Barta bounds for the 3dπ level of LiH³⁺ at R = 2.5

An electron in ℝ³ has H = −½Δ − 3/r_A − 1/r_B in atomic units, with A and B fixed 2.5 apart. With ξ = (r_A+r_B)/2.5 and η = (r_B−r_A)/2.5, 3dπ is ρe^(iφ)f(ξ)g(η), in cylindrical ρ and φ, where f has no node and g has one node. We enclose its energy E without any integral.

Bounds are rounded outwards (lower ones down, upper ones up). Gaps come from the printed bounds.

For E = −(8/25)p², 2r_Ar_B(H−E) acts on fg as the sum of
X = −(ξ²−1)∂² − 4ξ∂ + p²(ξ²−1) − 10ξ and Y = −(1−η²)∂² + 4η∂ + p²(1−η²) − 5η.
X's lowest eigenvalue α and Y's second β grow with p and cancel at 3dπ, so α + β ≥ 0 at some p proves E ≥ −(8/25)p². Barta's inequality, applied between the nodes, keeps them within the ranges of Xf/f and Yg/g for trial functions with the right numbers of nodes. These ratios have poles unless Xf and Yg vanish at the nodes.

From below, take p = 1.663, t = (ξ−1)/(ξ+1) in [0,1), and f = (ξ+1)^(1.01) e^(−1.663ξ)h(t). Then Xf/f has the term (3.326×3.01 − 10)ξ ≥ 0.01126, and the rest is −5.3793 − 2.0301t − [t(1−t)²h″ + (2 − 6.632t − 2.02t²)h′]/h. Put h = exp(∫v dt) with v = 0.26. That makes the rest
−5.8993 − 0.3734t + 0.6604t² − 0.0676t³,
whose turning and end values are −5.8993 at t = 0, −5.9537 at 0.30 and −5.6798 at 1. Adding the ξ term's 0.01126, α ≥ −5.943.
Put g = (η−0.4)exp(∫v dη) with v = ℓ + (η−0.4)(0.28 − 0.06η), where ℓ ≈ 0.9524 has the least degree that makes Yg vanish at 0.4. Then Yg/g = 2.7656 − 5η − 2.7656η² − (1−η²)(1.0102 + 0.3910η − 0.0084η² − 0.0365η³ + 0.0036η⁴) + 4η(0.8404 + 0.304η − 0.06η²) − (−4.2019 − 2.0248η − 0.56η² + 0.12η³), the last bracket coming from differentiating the factor (η−0.4). That is
5.9572 − 0.0047η + 0.0291η² + 0.0674η³ − 0.0120η⁴ − 0.0365η⁵ + 0.0036η⁶,
whose turning and end values are 5.9516 at η = −1, 5.9512 at −0.94, 5.9596 at −0.36, 5.9571 at 0.07 and 6.0042 at 1. So β ≥ 5.951, α + β ≥ 0.008, and E ≥ −(8/25)(1.663)² ≥ −0.8850. Here and below, coefficients are shown rounded, but each step and value uses the exact ones.

From above, take p = 1.64, and f = (ξ+1)^(1.04) e^(−1.64ξ)h(t). Then Xf/f has the term (3.28×3.04 − 10)ξ ≤ −0.0288, and the rest is −5.491 − 2.122t − [t(1−t)²h″ + (2 − 6.48t − 2.08t²)h′]/h. Put h = exp(∫v dt) with v = 0.25. That makes the rest
−5.991 − 0.564t + 0.645t² − 0.063t³,
whose turning and end values are −5.991 at t = 0, −6.120 at 0.47 and −5.973 at 1. Adding the ξ term's −0.0288, α ≤ −6.00.
Put g = (η−0.4)exp(∫v dη) with v = ℓ + (η−0.4)(0.27 − 0.06η), where ℓ ≈ 0.952 has the least degree that makes Yg vanish at 0.4. Then Yg/g = 2.690 − 5η − 2.690η² − (1−η²)(1.007 + 0.376η − 0.015η² − 0.035η³ + 0.004η⁴) + 4η(0.844 + 0.294η − 0.06η²) − (−4.222 − 2.025η − 0.54η² + 0.12η³)
= 5.905 + 0.026η + 0.048η² + 0.052η³ − 0.018η⁴ − 0.035η⁵ + 0.004η⁶,
whose turning and end values are 5.896 at η = −1, 5.893 at −0.85 and 5.980 at 1. So β ≤ 5.99, α + β ≤ −0.01, and E ≤ −(8/25)(1.64)² ≤ −0.860.

At p = 1.663, α's floor −5.943 becomes −7.40 without the coefficient 0.26. At p = 1.663, β's floor 5.951 becomes 4.91 with the node 0.4 at 0.35, 5.21 with the node 0.4 at 0.45, 4.38 without the coefficient 0.28 and 5.61 without the coefficient −0.06. Without (ξ+1)^(1.01), Xf/f would fall like −3.348ξ and give no bound.

Tuning p, the nodes and the polynomials in the two exponents, of the listed degrees in t and η, gives these bounds on E. It starts from a fit to the finite-difference results below. The slack is how far the floors lie under α and β at the true p.
degrees | lower | upper | gap/(−E) | slack under α, β | time
0, 1 | −1.17 | −0.76 | 47% | 1, 1 | 30 ms
0, 2 | −1.01 | −0.81 | 23% | 1, 0.2 | 40 ms
1, 3 | −0.883 | −0.871 | 1.4% | 0.01, 0.003 | 50 ms
1, 4 | −0.883 | −0.871 | 1.4% | 0.01, 0.002 | 60 ms
2, 5 | −0.88123 | −0.88097 | 0.030% | 0.002, 0.0001 | 60 ms
3, 7 | −0.881076 | −0.881062 | 0.0016% | 2×10⁻⁵, 5×10⁻⁶ | 80 ms
4, 9 | −0.88107390 | −0.88107349 | 4.7×10⁻⁵% | 3×10⁻⁶, <10⁻⁶ | 0.1 s

Finite differences, uncertified, give E ≈ −0.881074 and α = −β ≈ −5.958, with g vanishing at η ≈ 0.398.